Making a bootstrap see the offset charge of a loop of three Josephson junctions

Superconducting islands 1 and 2 and the ground, 0, are joined by the junctions 1–0 (area 0.75), 1–2 (area 0.5, flux phase π) and 2–0 (two pairs at a time). A junction of the default area, 1, has capacitance C and Josephson energy 1, in units of e²/2C. A further capacitance 0.5C joins 2–0. H = 4(n − g)ᵀc⁻¹(n − g) + V, where c is the capacitance matrix in units of C, nⱼ = −i ∂/∂φⱼ counts Cooper pairs, with no cut-off, the offset charges are g = (0.25, 0.5), and
  V = −0.75 cos φ₁ + 0.5 cos(φ₁ − φ₂) − cos 2φ₂.
Bound the ground energy E₀.

Bounds, including those on the charging energy, ε and the shift, are rounded outwards (lower ones down, upper ones up). Gaps and percentages come from the printed numbers.

Here c = [1.25, −0.5; −0.5, 2], so the charging energy at g = 0 is (32n₁² + 16n₁n₂ + 20n₂²)/9. With the offsets it is (32n₁² + 16n₁n₂ + 20n₂² − 24n₁ − 24n₂ + 9)/9. With uⱼ = exp(iφⱼ), n − g has the same commutators as n, so squares alone can't prove more than the ground energy at g = 0. But charges are integers, which makes each of these products P nonnegative:
  n₁(n₁ − 1), n₂(n₂ − 1), (n₁ + n₂)(n₁ + n₂ − 1), (n₁ − n₂)(n₁ − n₂ + 1)

Subtracting
  0.9n₁(n₁ − 1) + 1.1n₂(n₂ − 1)
leaves the charging energy (239n₁² + 160n₁n₂ + 101n₂² − 159n₁ − 141n₂ + 90)/90, which is at least 0.4178 for all real n. Its offset can only raise the energy, so E₀ ≥ 0.4178 + min ε, where ε is the local energy of any exp F under (239n₁² + 160n₁n₂ + 101n₂²)/90 + V. Take
  F = 0.18 cos φ₁ − 0.23 cos(φ₁ − φ₂) + 0.2 cos 2φ₂
  ∂₁F = −0.18 sin φ₁ + 0.23 sin(φ₁ − φ₂)
  ∂₂F = −0.23 sin(φ₁ − φ₂) − 0.4 sin 2φ₂
  ε = (−83564 − 122400 cos φ₁ + 32913 cos φ₂ + 19359 cos 2φ₁ + 9660 cos(φ₁ + φ₂) + 18000 cos(φ₁ − φ₂) − 46000 cos 2φ₂ − 32913 cos(2φ₁ − φ₂) + 28800 cos(φ₁ + 2φ₂) − 28800 cos(φ₁ − 2φ₂) + 23805 cos(2φ₁ − 2φ₂) − 9660 cos(φ₁ − 3φ₂) + 40400 cos 4φ₂)/450000
A sum of squares proves ε ≥ −0.61, so E₀ ≥ −0.1922. On the charge states (0, −1), (0, 0), (0, 1), (1, 0), (1, 1),
  H = [53/9, 0, −0.5, 0, 0; 0, 1, 0, −0.375, 0; −0.5, 0, 5/9, 0.25, −0.375; 0, −0.375, 0.25, 17/9, 0; 0, 0, −0.375, 0, 29/9],
and the vector (0.09, −0.13, 1, −0.2, 0.13) gives E₀ ≤ 0.41.

Level L imposes ⟨O†O⟩ ≥ 0 on products of up to L of V's exponentials, or up to L − 1 and one charge, and ⟨O†PO⟩ ≥ 0 on products of up to L − 1. The duals are checked exactly. The gap is the distance to the best upper bound, relative to the shift E₀(g) − E₀(0) ≈ 0.500.

L | free moments | lower bound without P | with P | gap | seconds
1 | 23 | −0.42 | −0.21 | 1.1 | 0.03
2 | 138 | −0.1696 | 0.2948 | 0.078 | 0.6

A trial state with all |nⱼ| ≤ 15 gives E₀ ≤ 0.334. At g = 0, the last bound without P and a similar trial state put E₀(0) in [−0.1696, −0.1670], so the shift lies in [0.4618, 0.5036]. At level 2 the heaviest term with P is about 1.4 O†PO, with P = n₁(n₁ − 1) and O ≈ 1 − 0.1u₁⁻¹ + 0.1u₂⁻², rounded to tenths and without any smaller terms.

kept at level 2 (selected cases) | lower bound | part of the full gain
no P | −0.1696 | 0%
only ⟨P⟩ ≥ 0 | 0.1204 | 62.4%
only single islands' P | 0.2716 | 95.0%
only P = n₁(n₁ − 1) | 0.0037 | 37.3%
only P = n₂(n₂ − 1) | 0.1616 | 71.3%
only P = (n₁ + n₂)(n₁ + n₂ − 1) | −0.0702 | 21.4%
everything | 0.2948 | 100%

The last optimum without P has ⟨n⟩ = g, and its least ⟨P⟩ is ⟨n₂(n₂ − 1)⟩ = −0.21, which no integer charge allows.

As the first offset varies:

g₁ | E₀, from level 2 and a trial state
0 | [0.193, 0.291]
0.1 | [0.210, 0.285]
0.2 | [0.259, 0.305]
0.3 | [0.338, 0.373]
0.4 | [0.435, 0.469]